Bounds on the lowest ²A₁ and ⁴B₂ levels of three electrons on charges 3/2, 1, 1 and 1 (60° rhombus, R = 2 bohr)

Three electrons move in the continuum around fixed point charges: X(1), X(2), X(3) and X(4) go round a rhombus of side R, whose angle at X(1) is 60°, where R = 2. In atomic units Ĥ = h₁ + h₂ + h₃ + 1/r₁₂ + 1/r₁₃ + 1/r₂₃, with h = −∇²/2 − (3/2)/r_X(1) − 1/r_X(2) − 1/r_X(3) − 1/r_X(4). Energies omit the Coulomb energy among the centres, 3·1/2 + 2·(3/2)/2 + (3/2)/3.464 ≈ 3.433. The point group is C2v, with X(1) at (0, 0, 1.54), X(2) at (0, 1.00, −0.19), X(3) at (0, 0, −1.92) and X(4) at (0, −1.00, −0.19). In each of the sectors ²A₁ (totally symmetric) and ⁴B₂ (transforming like y), the levels are E₀ ≤ E₁ ≤ …, with each multiplet counted once. Enclose E₀.

Bounds are rounded outwards (lower ones and ρ down, upper ones up). Percentage gaps come from the printed numbers.

The simplest bound unites the centres. With the hydrogen-like g_A = −∇²/2 − 4.5/r_A, h = (1/3)g_X(1) + (2/9)g_X(2) + (2/9)g_X(3) + (2/9)g_X(4), so dropping the repulsion and filling each g's shells gives at least −22.78125 for doublets (1s² 2s) and −15.1875 for quartets (1s 2s 2p). The states of h below −0.51 are counted by the eigenvalues above 1 of its Birman–Schwinger kernel. Expanding that in 1540 Sturmians, with a bound on the rest, shows that eigenvalue number 29 is at most 0.962, so there are only 28: 12×a₁ + 7×b₂ + 6×b₁ + 3×a₂. Gaussian orbitals |i⟩ approximate those, and 4×a₁ + 2×b₂ + b₁ + a₂ more allow for correlation. Bounds on their residuals prove h ≥ Σ eᵢ|i⟩⟨i| − 0.51(1 − P), where P projects on all 36. These are the main ones used below, with their radius about the centre of charge, their mean inverse distance from each kind of centre (which shows where they sit) and their e:

orbital | √⟨r²⟩ | ⟨1/r_X(1)⟩ | ⟨1/r_X(2)⟩ | ⟨1/r_X(3)⟩ | e
1a₁ | 1.49 | 1.07 | 0.73 | 0.43 | −2.6039
2a₁ | 1.80 | 0.92 | 0.64 | 0.67 | −2.1137
1b₂ | 1.77 | 0.49 | 0.86 | 0.45 | −1.7877
3a₁ | 2.24 | 0.53 | 0.58 | 0.95 | −1.5209
1b₁ | 2.2 | 0.48 | 0.51 | 0.40 | −1.4263
4a₁ | 3.1 | 0.43 | 0.41 | 0.32 | −1.1325
2b₂ | 2.8 | 0.47 | 0.44 | 0.38 | −1.0862
1a₂ | 3.1 | 0.34 | 0.39 | 0.32 | −0.9264
3b₂ | 3.8 | 0.29 | 0.41 | 0.31 | −0.8911

Without repulsion a configuration has its bare energy, the sum of its e. Bazley's projection restores part of the repulsion: by Cauchy–Schwarz, 1/r₁₂ is at least the operator that is (Q r₁₂ Q)⁻¹ on a set Q of orbital pairs and 0 elsewhere. One use of it is to split Ĥ into pairs, as half the sum of hᵢ + hⱼ + 2/rᵢⱼ. Each term is then above −3.912 (³A₁) as a triplet and −4.071 (¹A₁) as a singlet. That gives (3/4)(−3.912 − 4.071) ≥ −5.988 for doublets, which have on average 3/2 pairs of each kind, and (3/2)(−3.912) ≥ −5.868 for quartets, whose three pairs are all triplets. With the three projected repulsions kept together, a state with an electron outside P is only known to lie above the other two electrons' bound plus that electron's −0.51. That is a ceiling on the bounds, at −4.582 − 0.51 = −5.092 for doublets and −4.299 − 0.51 = −4.809 for quartets. With all pairs in Q, the sectors with the lowest bounds are:

sector | lowest configuration | bare | configurations | E₀ ≥
²A₁ | (1a₁)² 2a₁ | −2.6039 − 2.6039 − 2.1137 = −7.3215 | 4200 | −5.749
²B₂ | (1a₁)² 1b₂ | −2.6039 − 2.6039 − 1.7877 = −6.9955 | 4025 | −5.447
²B₁ | (1a₁)² 1b₁ | −2.6039 − 2.6039 − 1.4263 = −6.6341 | 3735 | −5.194
²A₂ | (1a₁)² 1a₂ | −2.6039 − 2.6039 − 0.9264 = −6.1342 | 3580 | ceiling
⁴B₂ | 1a₁ 2a₁ 1b₂ | −2.6039 − 2.1137 − 1.7877 = −6.5053 | 1855 | −5.228
⁴A₁ | 1a₁ 2a₁ 3a₁ | −2.6039 − 2.1137 − 1.5209 = −6.2385 | 1820 | −5.050
⁴B₁ | 1a₁ 2a₁ 1b₁ | −2.6039 − 2.1137 − 1.4263 = −6.1439 | 1745 | −4.941
⁴A₂ | 1a₁ 1b₂ 1b₁ | −2.6039 − 1.7877 − 1.4263 = −5.8179 | 1720 | ceiling

The next bare energies in ²A₁ are 1a₁ (2a₁)² at −6.8313, (1a₁)² 3a₁ at −6.7287 and (1a₁)² 4a₁ at −6.3403. The next bare energies in ⁴B₂ are 1a₁ 1b₂ 3a₁ at −5.9125, 1a₁ 2a₁ 2b₂ at −5.8038 and 1a₁ 2a₁ 3b₂ at −5.6087. With Q limited to pairs of the lowest orbitals (43 s in all), the ceiling and the first two levels' bounds are:

orbitals | ²A₁ ceiling | E₀ ≥ | E₁ ≥ | ⁴B₂ ceiling | E₀ ≥ | E₁ ≥
2 | −5.137 | −6.180 | −6.148 | −4.902 | −6.115 | −5.913
3 | −5.131 | −6.142 | −5.848 | −4.837 | −5.497 | −5.414
4 | −5.125 | −5.814 | −5.748 | −4.826 | −5.402 | −5.285
6 | −5.114 | −5.803 | −5.544 | −4.824 | −5.400 | −5.278
9 | −5.113 | −5.796 | −5.533 | −4.822 | −5.263 | −5.203
13 | −5.109 | −5.787 | −5.439 | −4.819 | −5.255 | −4.989
28 | −5.105 | −5.777 | −5.425 | −4.816 | −5.246 | ceiling
32 | −5.097 | −5.762 | −5.410 | −4.812 | −5.235 | ceiling
36 | −5.092 | −5.749 | −5.398 | −4.809 | −5.228 | ceiling

For a normalized ψ of K symmetrized correlated Gaussians, λ = ⟨Ĥ⟩ is an upper bound and r = (Ĥ − λ)ψ is the residual. If λ < ρ ≤ E₁, then (Ĥ − E₀)(Ĥ − ρ) ≥ 0, which gives Temple's E₀ ≥ λ − ‖r‖²/(ρ − λ). Even with half its kinetic energy, h is certified to stay above −4. So with T the electrons' kinetic energy and any s > 0, Ĥ + c ≥ (T + s)/2 for c = 12 + s/2. Dividing the product by Ĥ + c discounts the residual's short wavelengths, and gives the weighted bound E₀ ≥ λ − μ(ρ + c)/(ρ − λ) for a certified μ ≥ 2⟨r|(T + s)⁻¹|r⟩. Both norms are rounded up far enough to cover the rounding of λ.

²A₁ has ρ = −5.398, s = 2 and c = 13:

K | λ | ‖r‖² | μ | Temple's bound | weighted bound | seconds
2 | −5.441 | 2.68 | 0.326 | −67.8 | −63.075 | 0.3
4 | −5.541 | 2.48 | 0.200 | −22.9 | −16.174 | 0.6
8 | −5.640 | 1.99 | 0.108 | −13.87 | −9.033 | 1.4
16 | −5.673 | 1.47 | 0.0499 | −11.02 | −7.053 | 2.9
32 | −5.692 | 0.936 | 0.0205 | −8.88 | −6.223 | 7.6
64 | −5.699 | 0.572 | 0.00706 | −7.60 | −5.878 | 28
128 | −5.7020 | 0.329 | 0.00207 | −6.79 | −5.7538 | 100

In the last row ρ − λ = 0.3040, so the weighted bound subtracts 0.00207·7.602/0.3040 ≤ 0.0518.

⁴B₂ has ρ = −4.809, s = 2 and c = 13:

K | λ | ‖r‖² | μ | Temple's bound | weighted bound | seconds
2 | −5.000 | 2.46 | 0.258 | −17.9 | −16.065 | 0.2
4 | −5.110 | 2.32 | 0.144 | −12.82 | −9.029 | 0.5
8 | −5.164 | 1.65 | 0.0680 | −9.82 | −6.733 | 1.2
16 | −5.189 | 1.26 | 0.0330 | −8.51 | −5.901 | 2.9
32 | −5.201 | 0.786 | 0.0123 | −7.21 | −5.459 | 9.4
64 | −5.2064 | 0.491 | 0.00376 | −6.45 | −5.2839 | 32
128 | −5.2077 | 0.248 | 0.00110 | −5.830 | −5.2303 | 110

In the last row ρ − λ = 0.3987, so the weighted bound subtracts 0.00110·8.191/0.3987 ≤ 0.0226.

Here are the lower bounds together. In brackets is each one's gap to the best upper bound, relative to the ionization energy (the ion's ground energy, from a separate trial function, less this level's upper bound: −4.560 + 5.702 = 1.142 for ²A₁) and the mean electron repulsion (1.211 for ⁴B₂).

method | ²A₁ | ⁴B₂
united centres | −22.782 (1496%) | −15.188 (824%)
bare | −7.3215 (142%) | −6.5053 (107%)
pairs | −5.988 (25%) | −5.868 (55%)
Bazley, 36 orbitals | −5.749 (4.1%) | −5.228 (1.7%)
Temple | −6.79 (95%) | −5.830 (51%)
weighted | −5.7538 (4.5%) | −5.2303 (1.9%)
E₀ ∈ | [−5.749, −5.7020] | [−5.228, −5.2077]

⁴B₂ − ²A₁ is in [0.4740, 0.5413], and the first row whose bound on ⁴B₂ proves that order is "Bazley, 36 orbitals". Adding at most 3.434 for the centres puts ²A₁ below −2.268, at least 0.143 below separated centres with one 1s electron on a charge 3/2, one 1s electron on a charge 1 and one 1s electron on another charge 1 (−9/8 − 1/2 − 1/2 = −2.125), which is not the only way to break up. Adding at least 3.433 for the centres puts ⁴B₂ above −1.795, at least 0.330 above separated centres with one 1s electron on a charge 3/2, one 1s electron on a charge 1 and one 1s electron on another charge 1. The lowest doublet is ²A₁, as the same methods give ²B₂ ≥ −5.447, ²B₁ ≥ −5.194 and at least −5.092 in every other sector. The lowest quartet is ⁴B₂, as the same methods give ⁴A₁ ≥ −5.050, ⁴B₁ ≥ −4.941 and at least −4.809 in every other sector. The last trial functions have these means, which are not bounds (Σ runs over the electrons or their pairs, and equivalent centres are averaged):

state | kinetic energy | r₁₂ | Σ1/rᵢⱼ | Σ1/r_X(1) | Σ1/r_X(2) | Σ1/r_X(3)
²A₁ | 2.388 | 2.58 | 1.438 | 2.576 | 1.965 | 1.734
⁴B₂ | 2.750 | 2.81 | 1.211 | 2.335 | 2.036 | 1.595